Lower bounds from smaller clusters, for charges (−2, +3, +3, −4) of masses (5, 2, 2, 1)

Four point charges move in continuous three-dimensional space, with H = Σ pᵢ²/2mᵢ + Σᵢ<ⱼ qᵢqⱼ/rᵢⱼ and ħ = 1. Particles 1 to 4 have charges −2, +3, +3, −4 and masses 5, 2, 2, 1. E is the bottom of the spectrum, at zero total momentum, with identical particles symmetric in space. Labels such as 12 name groups of particles. Bound E by splitting H.

Bounds are rounded outwards (lower ones down, upper ones up). Gaps, and percentages of them, come from the printed numbers.

If H is split into pieces, E is at least the sum of their ground energies. An attraction −g/r with kinetic energy νk²/2, where the momentum k is conjugate to the separation, has the ground energy −g²/(2ν). An isolated pair has ν = 1/mᵢ + 1/mⱼ:
attracting pairs | g | ν | energy alone
12, 13 | 6 | 0.7 | −180/7
24, 34 | 12 | 1.5 | −48

Drop the repulsions (14, 23) and divide each particle's kinetic energy equally among its attractions. Rounded down, the pairs get ν₁₂ = ν₁₃ = 0.35; ν₂₄ = ν₃₄ = 0.75, so E ≥ −½[2 × 36/0.35 + 2 × 144/0.75] ≥ −294.86. Tuning the shares was found to gain under 1%.

At zero total momentum p₁ can be eliminated, and any combination Σcₙpₙ with cⱼ − cᵢ = 1 (and c₁ = 0) is conjugate to the separation of i and j. A semidefinite program picks
k₁₂ = p₂ + 0.332p₃ + 0.534p₄, ν₁₂ = 0.481
k₁₃ = 0.332p₂ + p₃ + 0.534p₄, ν₁₃ = 0.481
k₂₄ = −0.354p₂ + 0.154p₃ + 0.646p₄, ν₂₄ = 1.105
k₃₄ = 0.154p₂ − 0.354p₃ + 0.646p₄, ν₃₄ = 1.105
To three decimals, Σνk² is 0.699p₂² + 0.699p₃² + 1.197p₄² + 0.398p₂·p₃ + 0.399p₂·p₄ + 0.399p₃·p₄, and twice the kinetic energy is 0.7p₂² + 0.7p₃² + 1.2p₄² + 0.4p₂·p₃ + 0.4p₂·p₄ + 0.4p₃·p₄. Unrounded, the latter minus the former is positive semidefinite. So E ≥ −½[2 × 36/0.481 + 2 × 144/1.105] ≥ −205.17.

A triple can also keep part of a repulsion. Each takes a positive part of the kinetic form, which fixes its three ν (rounded here, with their shares of the isolated values; the rest of each is spent in triples that lack that pair). Its energy is at least inf (hφ)/φ for its Hamiltonian h and any φ > 0 (Barta). Here log φ is a polynomial of 255 terms in compactified distances, and Bernstein expansions verify the infimum. With optimized shares:
123: potential −2.1/r₁₂ − 2.1/r₁₃ + 2.07/r₂₃, with ν₁₂ = 0.2260 (32%), ν₁₃ = 0.2260 (32%), ν₂₃ = 0.0323 (3.2%). Its pair 12 alone would have −9.757, and the triple is above −10.998.
124 (and likewise 134): potential −3.9/r₁₂ − 4.44/r₂₄ + 4/r₁₄, with ν₁₂ = 0.4381 (63%), ν₂₄ = 0.5268 (35%), ν₁₄ = 0.0636 (5.3%). Its pair 24 alone would have −18.71, and the triple is above −20.835.
234: potential −7.56/r₂₄ − 7.56/r₃₄ + 6.93/r₂₃, with ν₂₄ = 0.9434 (63%), ν₃₄ = 0.9434 (63%), ν₂₃ = 0.0941 (9.4%). Its pair 24 alone would have −30.29, and the triple is above −36.372.
So E ≥ −10.998 − 2 × 20.835 − 36.372 ≥ −89.04.

From above, 200 correlated Gaussians give E ≤ −80.06, in ball arithmetic. Relative to that energy:
pieces | E ≥ | gap | seconds
pairs, equal shares | −294.86 | 268% | –
pairs, mixed momenta | −205.17 | 156% | 0.02
triples | −89.04 | 11% | 100
Thus −89.04 ≤ E ≤ −80.06, from the row for triples. Triples close 93% of the gap that pairs leave.

The rest is uncertified. The triples' own trial energies add up to −88.70, so up to about 3.8% of their gap comes from bounding them, and the rest from the splitting. With the repulsions dropped, the best triples would give about −199. In the Gaussian state the repulsion is 32.7 (14) and 36.5 (23), or 55% of the pairs' gap of 125.11. Each triple's mean in that state exceeds its bound. The last column is the loss, relative to |E|, of the best splitting without that triple and its copies.
triple | mean | excess, over all copies | loss without it
123 | −9.660 | 1.338 | 1.8%
124 (×2) | −18.500 | 4.670 | 54%
234 | −33.408 | 2.964 | 41%

The relaxations' optimal ⟨1/r⟩, beside the Gaussian state's:
pairs | coupling | pairs' optimum | triples' optimum | Gaussians
12, 13 | −6 | 12.5 | 7.1 | 6.33
14 | +8 | dropped | 3.8 | 4.09
23 | +9 | dropped | 3.8 | 4.06
24, 34 | −12 | 10.9 | 6.5 | 6.39